Delsarte–Yudin and Cohn–Woo three-point bounds for 5 axes on ℝP² with the Riesz repulsion 1/r⁴

N = 5 undirected axes in ℝ³ act as classical particles. Two at an angle θ have the distance r = sin θ. The energy E sums 1/r⁴ over all 10 pairs, and E₀ is its minimum.

Bounds are rounded outwards (lower ones down, upper ones up) after allowing for numerical error, which can move even a round value. The percentages that pairs and triples leave or close come from the printed bounds.

With t = cos²θ, a pair has f(t) = 1/(1 − t)². The zonal polynomials of ℝP² are P₁ = (3t − 1)/2, P₂ = (35t² − 30t + 3)/8, P₃ = (231t³ − 315t² + 105t − 5)/16, P₄ = (6435t⁴ − 12012t³ + 6930t² − 1260t + 35)/128, … By the addition theorem, each structure factor S_k = 1 + (2/5) Σ_pairs P_k(t) is a sum of squares. For h = Σ c_k P_k,
E = 12.5 c₀ − 2.5 h(1) + Σ_pairs (f − h) + 2.5 Σ_(k≥1) c_k S_k,
so E₀ ≥ 12.5 c₀ − 2.5 h(1) if h ≤ f and c₁, c₂, … ≥ 0.

Where should h touch f? The uniform moments are ⟨t^j⟩ = 1/3, 1/5, … If S₁ to S_m vanished, a particle's 4 partners would have Σ t^j = 5⟨t^j⟩ − 1 = 2/3, 0, … up to j = m. Rule m, the Gauss or Radau quadrature for these sums, puts w partners at each root t of a polynomial. As f's derivatives are nonnegative, its Hermite interpolant there is an h ≤ f. Each has c_k ≥ 0, and proves E₀ ≥ 2.5 Σ w f. The last column is the rule's own 1 + Σ w P_(m+1)(t), which no real configuration can make negative. All entries are calculated from the unrounded t and w.
m | polynomial | t (w) | f(t) | lower bound | S_(m+1)
1 | 6t − 1 | 1/6 (4) | 1.440 | 14.399 | 0.49
At m = 2, the rule has a root outside (0, 1). Rule 1 has S₃ = 2.2, S₄ = −0.036, S₅ = 1.3, S₆ = 1.5, S₇ = 0.14. Imposing S_k ≥ 0 up to k = 12 gives 14.416.

The tangent at t = 0.2 is, to 4 decimals,
h = 1.5625 + 3.9063(t − 0.2)
= 0.7813 + 3.9063t
= 2.0833 + 2.6042 P₁.
Here f − h = (t − 0.2)² f⁽²⁾(ξ)/2 ≥ 0, h(1) = 4.6875 and E₀ ≥ 14.32.

Rule 1 needs equiangular axes with Σ_z (x·z)(z·y) = (5/3) x·y. Among the 3 triangles on a pair, positive minus negative products of cosines would number (−1/3)/√t = −0.8165, so 1.0918 would be positive, which isn't an integer. About one particle, each of its partners would see others at azimuthal cosines 0.29 (×1.092), −0.69 (×1.908), so (from the unrounded values) their structure factors on S¹ would start 0, 0, 1.6, −0.48, 3.26, 1.48, first negative at k = 4.

For three distinct particles x, y, z let u = x·y, v = x·z, p = y·z − uv and q = (1 − u²)(1 − v²). The zonal polynomials of the azimuths about x become Q₀ = 1, Q₁ = p, Q₂ = 2p² − q, Q₃ = 4p³ − 3pq, Q₄ = 8p⁴ − 8p²q + q², Q₅ = 16p⁵ − 20p³q + 5pq², … Averaged over triples, for i, j of the parity of k, M_k[i, j] = 3⟨u^i v^j Q_k⟩ + ⟨u^(i+j) (1 − u²)^k⟩ is positive semidefinite, by the same addition theorem, and the Gram determinant requires q ≥ p². A semidefinite program adds this up to total degree D, and interval arithmetic verifies its bound.
D | moments | nearest shells t (w) with w > 0.06, uncertified | lower bound | seconds
8 | 14 | 0 (0.3), 0.18 (3.6), 0.33 (0.1) | 14.613 | 0.2
12 | 33 | 0 (0.2), 0.09 (0.5), 0.19 (3.3) | 14.666 | 0.3
16 | 63 | 0.001 (0.3), 0.07 (0.2), 0.16 (1.2), 0.2 (2.3), 0.3 (0.1) | 14.681 | 1.0
20 | 107 | 0.0001 (0.3), 0.05 (0.1), 0.17 (2.1), 0.21 (1.4) | 14.685 | 9.7

The best of 1000 numerical descents has, numerically, the point group D5d and the same distances around every particle. Its pairs lie at t = 0.102 (×5), 0.246 (×5), where f = 1.241, 1.759 (at the unrounded t). Its verified energy gives 14.685 ≤ E₀ ≤ 14.997. Pairs alone leave 3.9% of the upper bound. Triples close 33.9% of that at D = 8, 43.0% at D = 12, 45.6% at D = 16 and 46.3% at D = 20, leaving 2.1%.

At D = 8 the gain over pairs (uncertified) falls to 40% without M₁, under 1% without M₂ and under 1% without M₄. It stays above 95% without any one of q ≥ p², M₀ and M₃. At D = 20, S₁ to S₅ are 0.015, 0.52, 2.0, 0.29, 0.96 in the relaxed optimum and 0.044, 0.51, 2.0, 0.31, 1.1 in the trial. On the trial, the certificate's slack comes from M₄ (59%), penalized triangles (22%), M₇ (6%), M₂ (6%) and smaller terms (7%). No pair's slack can exceed the gap, so interval bounds on it show that a ground state has every r in [0.41, 0.5] or [0.58, 1].